Lowest energy at 3 flux quanta per cell in a hexagonal lattice with plane group p31m

A spinless charge in the infinite plane has H = (−i∇ − A)² + V, with

V = −0.2 C₁ + 0.2 C₂
C₁ = sin(2x − y) − sin(x − 2y) − sin(x + y)
C₂ = cos(3x − 2y) + cos(3x − y) + cos(2x − 3y) + cos(2x + y) + cos(x − 3y) + cos(x + 2y)

The coordinates are the phases bᵢ·r of the cell's reciprocal basis, so ∇² = ∂x² + ∂x∂y + ∂y², with energies in units of ħ²b₁²/2m. Reciprocal vectors G = (h, j) have integer entries, and |G|² = h² + hj + j². Lengths are in units of 1/b₁. The field B = curl A is uniform, and B times the cell's area is 2π × 3. Bound the bottom E₀ of the spectrum.

Bounds are rounded outwards (lower ones down, upper ones up) unless marked ≈, and the factors exp(−X/2) and √(1 − exp(−X)) below are rounded up. Percentages come from the printed numbers.

The cell's area is 4π²/√0.75, so B ≈ 0.4134967, and without V the Landau levels are (2n + 1)B. Term by term V ≥ −(0.2×3 + 0.2×6) = −1.8, and subdividing the cell proves V ≥ v = −0.833. Hence E₀ ≥ B + v ≥ −0.420. By the diamagnetic inequality, E₀ is also at least its value with no field, which plane waves put above −0.037. To mix the two, let K = (−i∇ − A)² ≥ B and write H = 0.7K + (0.3K + V). The bracket is at least the bottom of −0.3∇² + V, which plane waves put above −0.116. So E₀ ≥ 0.7B − 0.116 ≥ 0.173, better than either.

Let P project on the lowest Landau level. It turns a wave exp(iG·r) into exp(−X/2) times a unitary, with X = |G|²/2B. These are the waves of V and V²:

wave | G² | sum of coefficients' sizes ≤ | X | exp(−X/2) ≤
C₁ | 3 | 3 | 3.628 | 0.164
C₂ | 7 | 6 | 8.46 | 0.015
C₃ = cos x + cos y + cos(x − y) | 1 | 3 | 1.21 | 0.547
C₅ = sin(3x − 2y) + sin(3x − y) − sin(2x − 3y) − sin(2x + y) − sin(x − 3y) − sin(x + 2y) | 7 | 6 | 8.46 | 0.015
C₆ = cos 3x + cos 3y + cos(3x − 3y) | 9 | 3 | 10.9 | 0.005
C₇ = cos(4x − 2y) + cos(2x − 4y) + cos(2x + 2y) | 12 | 3 | 14.5 | 0.001
C₈ = sin(4x − 3y) + sin(4x − y) − sin(3x − 4y) − sin(3x + y) − sin(x − 4y) − sin(x + 3y) | 13 | 6 | 15.7 | 0.001
C₉ = cos 4x + cos 4y + cos(4x − 4y) | 16 | 3 | 19.3 | 0.001
C₁₀ = sin(5x − 3y) + sin(5x − 2y) − sin(3x − 5y) − sin(3x + 2y) − sin(2x − 5y) − sin(2x + 3y) | 19 | 6 | 23.0 | 0.001
C₁₁ = cos(5x − 4y) + cos(5x − y) + cos(4x − 5y) + cos(4x + y) + cos(x − 5y) + cos(x + 4y) | 21 | 6 | 25.4 | 0.001
C₁₂ = cos 5x + cos 5y + cos(5x − 5y) | 25 | 3 | 30.2 | 0.001
C₁₃ = cos(6x − 3y) + cos(3x − 6y) + cos(3x + 3y) | 27 | 3 | 32.6 | 0.001
C₁₄ = cos(6x − 4y) + cos(6x − 2y) + cos(4x − 6y) + cos(4x + 2y) + cos(2x − 6y) + cos(2x + 4y) | 28 | 6 | 33.9 | 0.001

So ‖PVP‖ ≤ 0.6×0.164 + 1.2×0.015 = 0.1164. Each wave leaks out of the level with amplitude √(1 − exp(−X)), so the squared coupling to higher levels is at most (0.6×0.987 + 1.2×1)² ≤ 3.212. It's also at most ‖PV²P‖, and
V² = 0.18 + 0.04 C₂ + 0.04 C₃ + 0.04 C₅ + 0.04 C₆ + 0.02 C₇ + 0.04 C₈ + 0.04 C₉ − 0.04 C₁₀ + 0.04 C₁₁ + 0.04 C₁₂ + 0.04 C₁₃ + 0.02 C₁₄
makes that at most 0.18 + 0.24×0.015 + 0.12×0.547 + 0.24×0.015 + 0.12×0.005 + 0.06×0.001 + 0.24×0.001 + 0.12×0.001 + 0.24×0.001 + 0.24×0.001 + 0.12×0.001 + 0.12×0.001 + 0.12×0.001 ≤ 0.255. The two blocks of H are at least B − 0.1164 ≥ 0.2970 and 3B + v ≥ 0.4074. The 2×2 matrix with that diagonal and squared coupling 0.255 gives E₀ ≥ −0.156, which is no improvement. From above, the level's Gaussian state damps each wave by exp(−X). Centred at (0, 4/3)π, where C₁ ≈ 2.60 and C₂ ≈ 0, it gives E₀ ≤ 0.400.

The unitaries for (1, 0) and (0, 1) commute up to exp(±2πi × 1/3), so they reduce to 3×3 clock and shift matrices, times phases exp(iθ₁) and exp(iθ₂). Now let P keep N levels. At each θ, Ritz's method gives an upper bound. Any E < (2N + 1)B + v is a lower one if no eigenvalue falls below it on subtracting [PV²P − (PVP)²]/[(2N + 1)B + v − E] (Schur). The best state's energy is stationary in θ, so a grid of half-spacing δ misses it by at most ½Σ|V(G)|(|h| + |j|)²δ² ≈ 12.2δ², an allowance that the lower bounds include.

N | (2N + 1)B + v | E₀ ≥ | E₀ ≤ | width/(B − E₀) | allowance for θ | time
1 | 0.41 | −0.066 | 0.329 | 339% | 0.0046 | 1.9 s
2 | 1.23 | 0.158 | 0.329 | 147% | 0.0046 | 1.9 s
4 | 2.89 | 0.263 | 0.320 | 49% | 0.00051 | 3.2 s
8 | 6.20 | 0.293 | 0.306 | 11% | 5.7×10⁻⁵ | 7.1 s
20 | 16.12 | 0.297007 | 0.297107 | 0.086% | 5.7×10⁻⁵ | 16 s

So 0.297007 ≤ E₀ ≤ 0.297107, and the lattice lowers the energy by between 0.116389 and 0.116490. The lowest level's upper bound alone finds 73% of the proved 0.116389. At other fields:

flux quanta | B | E₀ | B − E₀
0 | 0 | [−0.037, −0.036] | [0.036, 0.037]
2 | 0.2757 | [0.203, 0.215] | [0.060, 0.073]
3 | 0.4134967 | [0.297007, 0.297107] | [0.116389, 0.116490]
6 | 0.82699 | [0.648, 0.651] | [0.175, 0.179]